Freezing one spin at a time: a lower bound for a nine-site piece of the triangular lattice in the Hubbard model

The sites, with one orbital each, lie on a triangular grid:

 1   2   3
   4       5   6
 7   8       9

The 11 nearest-neighbour bonds are 1–2–3, 5–6, 7–8, 1–4, 2–4, 3–5, 4–7, 4–8, 5–9 and 6–9. The Hamiltonian is H = −t Σ hᵢⱼ + U Σ nᵢ↑nᵢ↓, where hᵢⱼ = Σσ (c†ᵢσ cⱼσ + h.c.) hops along a bond. Here t = 1 and U = 2, so energies are in units of t.

We bound E₀, the lowest energy of this finite lattice model with six electrons, from below using only 9×9 matrices.

Bounds are rounded outwards (lower ones down, upper ones up), unless marked “about”. Gaps and percentages come from the printed numbers.

The one-electron levels are −2.655, −2.170, −1.211, −0.311, 1 (three times), 1.481 and 1.866, so six free electrons close a shell below a gap of 0.900. Minimizing the one-body part and the interaction separately gives about −12.07. From above, the best determinant found gives −10.0335 and a Lanczos vector of spin 0 over 7056 determinants gives E₀ ≤ −10.4085, a correlation energy of 0.3750.

Every multiplet has a state with three electrons of each spin. Write H = H↑ + H↓, where H↑ has the up spins' one-body terms and half of the interaction. The down electrons don't move in H↑ (a Falicov–Kimball model), so its minimum is found by freezing them on three sites, raising those by 1, and filling the lowest three levels. H↓ has the same minimum. There are 84 patterns, in 47 symmetry classes, and all were bounded in interval arithmetic in <0.01 s. These are the lowest eight and the highest two. A bond is cut if just one of its ends holds a frozen electron.

frozen on | equivalent patterns | bonds cut | moving electrons there | energy ≥
{1, 3, 6} | 2 | 6 | 0.53 | −5.3758
{3, 6, 9} | 1 | 4 | 0.55 | −5.3523
{1, 6, 7} | 4 | 6 | 0.54 | −5.3282
{1, 6, 9} | 1 | 4 | 0.57 | −5.3268
{1, 3, 7} | 2 | 6 | 0.57 | −5.3247
{1, 3, 5} | 1 | 5 | 0.57 | −5.3222
{3, 6, 7} | 4 | 6 | 0.56 | −5.3156
{3, 4, 6} | 2 | 8 | 0.58 | −5.3051
{2, 4, 5} | 1 | 8 | 0.83 | −5.0428
{2, 4, 7} | 2 | 5 | 0.83 | −5.0413

With {1, 3, 6} frozen, the filled levels are −2.503, −1.893 and −0.980, and the next is 0.324. Before rounding, the filled levels add up to the table's first energy, so E₀ ≥ 2×(−5.3758) = −10.7516. That closes 79% of the distance from −12.07 to the upper bound and leaves 91% of the correlation energy.

Nothing yet makes the frozen and the moving electrons share one density, as the two spins do at Sᶻ = 0 in any multiplet. Adding Σ wᵢ(nᵢ↑ − nᵢ↓) to H↑ and subtracting it from H↓ leaves H unchanged, and keeps the halves mirror images. A moving electron now pays wᵢ and a frozen one −wᵢ. The table gives mean densities per spin and site for the pattern above, each rounded on its own, and tuned values of w, with w₁ = 0.

equivalent sites | frozen | moving | trial state | w
1 | 1 | 0.18 | 0.28 | 0
2 | 0 | 0.54 | 0.39 | 0.16
3 | 1 | 0.15 | 0.29 | −0.01
4 | 0 | 0.38 | 0.36 | 0.13
5 | 0 | 0.43 | 0.35 | 0.11
6, 9 | 1/2 | 0.27 | 0.31 | 0.06
7, 8 | 0 | 0.38 | 0.35 | 0.09

lowest patterns now | bonds cut | filled levels' sum ≥ | Σw over the pattern | energy ≥
{2, 5, 7} | 8 | −4.8698 | 0.36 | −5.2298
{2, 6, 7} | 7 | −4.9194 | 0.31 | −5.2294
{1, 5, 7} | 7 | −5.0282 | 0.2 | −5.2282
{2, 4, 6} | 7 | −4.8775 | 0.35 | −5.2275
{4, 6, 9} | 6 | −4.9770 | 0.25 | −5.2270
{2, 7, 8} | 5 | −4.8868 | 0.34 | −5.2268

So E₀ ≥ 2×(−5.2298) = −10.4596, and the gap shrinks by 85%, to 14% of the correlation energy. For other U and electron numbers N the same steps give:

U | N | a lowest pattern at w = 0 | bonds cut | E₀ ≥ | with tuned w | E₀ ≤ (determinant)
−4 | 6 | {2, 5, 7} | 8 | −18.615 | −18.394 | −16.678
0.5 | 6 | {1, 3, 6} | 6 | −11.687 | −11.604 | −11.560
4 | 6 | {1, 3, 6} | 6 | −9.891 | −9.529 | −8.159
8 | 6 | {1, 3, 6} | 6 | −8.913 | −8.591 | −6.007
16 | 6 | {1, 7, 8} | 4 | −8.306 | −8.025 | −4.965
2 | 2 | {6} | 2 | −5.301 | −5.059 | −4.965
2 | 4 | {3, 7} | 4 | −9.264 | −8.887 | −8.652
2 | 8 | {4, 5, 6, 7} | 7 | −10.006 | −9.668 | −9.036
2 | 10 | {2, 4, 5, 6, 9} | 6 | −7.015 | −6.611 | −5.569
2 | 12 | {1, 2, 3, 4, 5, 6} | 4 | −2.368 | −1.862 | −1.270